Local-energy lower bounds in the S sector of charges −3, −2, +5 with masses 1, 1, 6

Particles 1, 2 and 3 have charges −3, −2, +5 and masses 1, 1, 6, and move in continuous space. With ħ = 1,
H = p₁²/2 + p₂²/2 + p₃²/12 − 15/r₁ − 10/r₂ + 6/r₁₂,
where r₁ and r₂ are measured from particle 3 and p₃ = −p₁ − p₂.
The S sector has L = 0 and even parity. Its continuum starts at E∞ = −675/7, the 1s energy of the pair (1, 3), whose reduced mass is 6/7. Bound the bottom E₁ of its spectrum from below without knowing any higher level, with gaps relative to the binding energy B = E∞ − E₁.

Bounds and the final range are rounded outwards (lower ends down, upper ends up). Gaps come from the printed numbers.

Barta's inequality. Take φ = exp(−S), which needn't be normalizable. Writing ψ = φf gives ⟨H⟩ = ∫ |φ|² Σᵢ|∇ᵢf|²/(2mᵢ) + ⟨Hφ/φ⟩, so E₁ is at least the infimum of the local energy Hφ/φ = V + Σᵢ(ΔᵢS − |∇ᵢS|²)/(2mᵢ). The poles of the potential V cancel if S's slope in each distance is exactly that pair's reduced mass times its attraction, here (6/7) × 15, (6/7) × 10 and −0.5 × 6. That gives S₀ = (90/7)r₁ + (60/7)r₂ − 3r₁₂ and, with θᵢ the angle at particle i,
Hφ/φ = −1038/7 + (270/7) cos θ₁ + (180/7) cos θ₂ − (900/49) cos θ₃.
This is least on a straight line, since a stationary triangle would need all three cosines' coefficients to share a strict sign. With particle 1, 2 or 3 in the middle it is −8796/49, −7536/49 or −3216/49, so E₁ ≥ −8796/49. Dropping the repulsion and p₃² gives −162.5, which is better. From above, 126 Hylleraas terms give E₁ ≤ −106.833, which sets the scale B ≈ 10.40.

Cubic corrections. Take S = S₀ + P/(ℓ² + r₁² + r₂²) with ℓ = 0.2, where the cubic P leaves those slopes unchanged wherever two particles meet. Hφ/φ is concave in P, so the best P solves a convex problem. Its terms were dropped one at a time, always the one least missed on a sample of triangles. The table admits them in the reverse order, and gives the best bound so far:
term added | E₁ ≥ | gap/B
r₂(r₁² − r₁₂²) | −8796/49 | 7.0
r₁₂² | −159.1 | 5.0
r₁³ | −139.7 | 3.2
r₂³ | −135.9 | 2.8
r₁(r₂² − r₁₂²) | −135.4 | 2.7
r₁₂³ | −134.8 | 2.7
[r₁r₂(r₁ + r₂ − r₁₂) + r₁₂(r₁² + r₂²)/2] | −126.6 | 1.9
r₁² | −125.4 | 1.8
r₂² | −123.6 | 1.6
r₁₂(r₁² − r₂²) | −123.5 | 1.6
With all the terms, ℓ = 0.07 gives −126.8, ℓ = 0.5 gives −128.2 and ℓ = 1 gives −138.7.

Certificates. Clearing denominators turns Hφ/φ − E into a polynomial of degree 11, and its Bernstein coefficients are checked to be nonnegative on boxes of size and shape that cover all triangles, however large. With P's coefficients rounded, which can cost a little,
P = 0.37r₁₂² − 2.2r₂(r₁² − r₁₂²) proves E₁ ≥ −159.4;
P = 0.41r₁₂² − 2.4r₁³ − 1.1r₂³ − 1.2r₂(r₁² − r₁₂²) proves E₁ ≥ −137.2;
P = 0.383r₁² + 0.354r₂² + 0.262r₁₂² − 4.23r₁³ − 3.35r₂³ − 1.5r₁₂³ − 2.09r₁(r₂² − r₁₂²) − 3.06r₂(r₁² − r₁₂²) + 2.73[r₁r₂(r₁ + r₂ − r₁₂) + r₁₂(r₁² + r₂²)/2] proves E₁ ≥ −123.6. On a few triangles, the local energy of S₀ compares as follows with that for the last P, whose three parts use the unrounded slopes:
r₁, r₂, r₁₂ | Hφ/φ for S₀ | S's three slopes | V | terms linear in S | quadratic term | Hφ/φ
0.07, 0.14, 0.07 | −180 | 12.7, 7.47, −1.42 | −200.00 | 233.68 | −151.44 | −117.76
0.07, 0.35, 0.42 | −66 | 13.0, 5.52, 0.320 | −228.57 | 229.04 | −109.92 | −109.45
0.14, 0.07, 0.07 | −154 | 11.0, 8.69, −1.57 | −164.3 | 188.5 | −128.9 | −104.7
0.14, 0.21, 0.28 | −95 | 11.4, 7.07, 0.127 | −133.3 | 114.8 | −104.0 | −122.5
0.14, 0.7, 0.7 | −121 | 12.8, 4.63, 0.636 | −113 | 113 | −113 | −113
0.21, 0.28, 0.35 | −105 | 10.6, 6.61, 0.359 | −90 | 72 | −95 | −113
0.35, 0.14, 0.28 | −133 | 8.36, 8.95, −0.234 | −93 | 97 | −95 | −91
0.42, 0.56, 0.7 | −105 | 10.1, 6.24, 0.427 | −45 | 33 | −87 | −99

What holds the cubic bound down at ℓ = 0.2. The dual optimum (uncertified) is a distribution over the triangles where Hφ/φ is least. Each row merges nearby triangles and shows the heaviest:
weight | r₁, r₂, r₁₂
57% | 0.117, 0.208, 0.274
14% | 0.0756, 0.0756, ≈ 0 (flat)
11% | infinitely large, as 1.00 : 1.00 : ≈ 0 (flat)
9% | infinitely large, as ≈ 0 : 1.00 : 1.00 (flat)
5% | ≈ 0, 0.206, 0.206 (flat)
4% | 0.126, 0.003, 0.123 (flat)
< 1% | all others

Higher degrees. Take S = S₀ + P/(ℓ² + r₁² + r₂²)ⁿ, with P of degree 2n + 1 and ℓ from a coarse scan:
n | coefficients | ℓ | E₁ ≥ | gap/B | seconds
1 | 10 | 0.2 | −123.5 | 1.6 | 2
2 | 40 | 0.2 | −109.24 | 0.23 | 7
3 | 98 | 0.2 | −107.26 | 0.041 | 40
So −107.26 ≤ E₁ ≤ −106.833. The binding energy lies between 10.404 and 10.832.